A spin-3 Bose gas with collision energies 7, 4, 0, 3: bounds for all particle numbers

N bosons of spin f = 3 share one spatial mode, so each has 7 states. With n_F the number of pairs of total spin F = 0, 2, 4, 6,
H = 7 n₀ + 4 n₂ + 3 n₆.
Bound the ground-state energy E_N for every N, and the energy per pair e = lim 2E_N/N².

After allowing for any numerical error, bounds are rounded outwards (lower ones down, upper ones up).

The energy per pair is linear in the fractions x_F of pairs with each F, and any condensate bounds it from above. In one Zeeman state the x_F are squared Clebsch–Gordan coefficients, and the energies are about 3 for |3⟩, 1.636 for |2⟩, 2.506 for |1⟩ and 3.061 for |0⟩. The lowest has x = (0, 0, 5/11, 6/11) and the energy 18/11. Among all superpositions of two Zeeman states, the following have the two lowest interior minima. The state √p |3⟩ + √(1 − p) |0⟩ has 3 p² + (101/33) (1 − p)² + (12/11) p(1 − p), which is 3225/1804 ≤ 1.788 at p = 83/164. The state √p |3⟩ + √(1 − p) |−1⟩ has 3 p² + (193/77) (1 − p)² + (524/231) p(1 − p), which is at most 1.925 at p = 317/748. A search over all 7 amplitudes finds nothing below the best of these, so e ≤ 1.637, with x ≈ (0, 0, 0.455, 0.545).

For k = 1, …, 6, the rank-k multipole's square, N + 2 Σ R_k(F) n_F with the 6j symbol R_k(F) = 7{3 3 F; 3 3 k}, isn't negative. So G_k = Σ R_k(F) x_F ≥ −1/(N − 1), which tends to 0. Minimizing over the x_F under such conditions bounds e from below. Start from e ≥ 0 at x₄ = 1, and each time impose the violated one that gains most.
1. G₂ = (60 x₀ + 19 x₂ − 30 x₄ + 25 x₆)/60 is −0.5 there. Imposing G₂ ≥ 0 gives e ≥ 1.636, at x₄ = 5/11 and x₆ = 6/11. In its place, G₁ (which was −0.17) would give 0.545.
All 6 now hold. As Σ x_F = 1,
7 x₀ + 4 x₂ + 3 x₆ = 18/11 + (36/11) G₂ + (23/11) x₀ + (73/55) x₂,
so for every N, (18/11) N(N − 1) − (36/11) N ≤ 2E_N ≤ (18/11) N(N − 1).

The two sides meet: e = 18/11, against a mean of 33/14 over all pair states. So the condensate |2⟩ is a global minimum, and any other also has G₂ = x₀ = x₂ = 0. Unrounded, the best condensate has G₁ ≈ 0.33, G₂ = 0, G₃ ≈ 0.17, G₄ ≈ 0.25, G₅ ≈ 0.12, G₆ ≈ 0.021.

At finite N, the bounds on E_N are:
N | ≥ (same certificate) | ≥ (linear program at this N) | ≤ (diagonalization) | ≤ (condensate)
8 | 32.7 | 32.7 | 39.3 | 45.9
9 | 44.1 | 44.1 | 51.6 | 59.0
12 | 88.3 | 88.3 | 98.2 | 108.0
16 | 170.1 | 170.1 | 183.3 | 196.4
24 | 412.3 | 412.3 | 432.1 | 451.7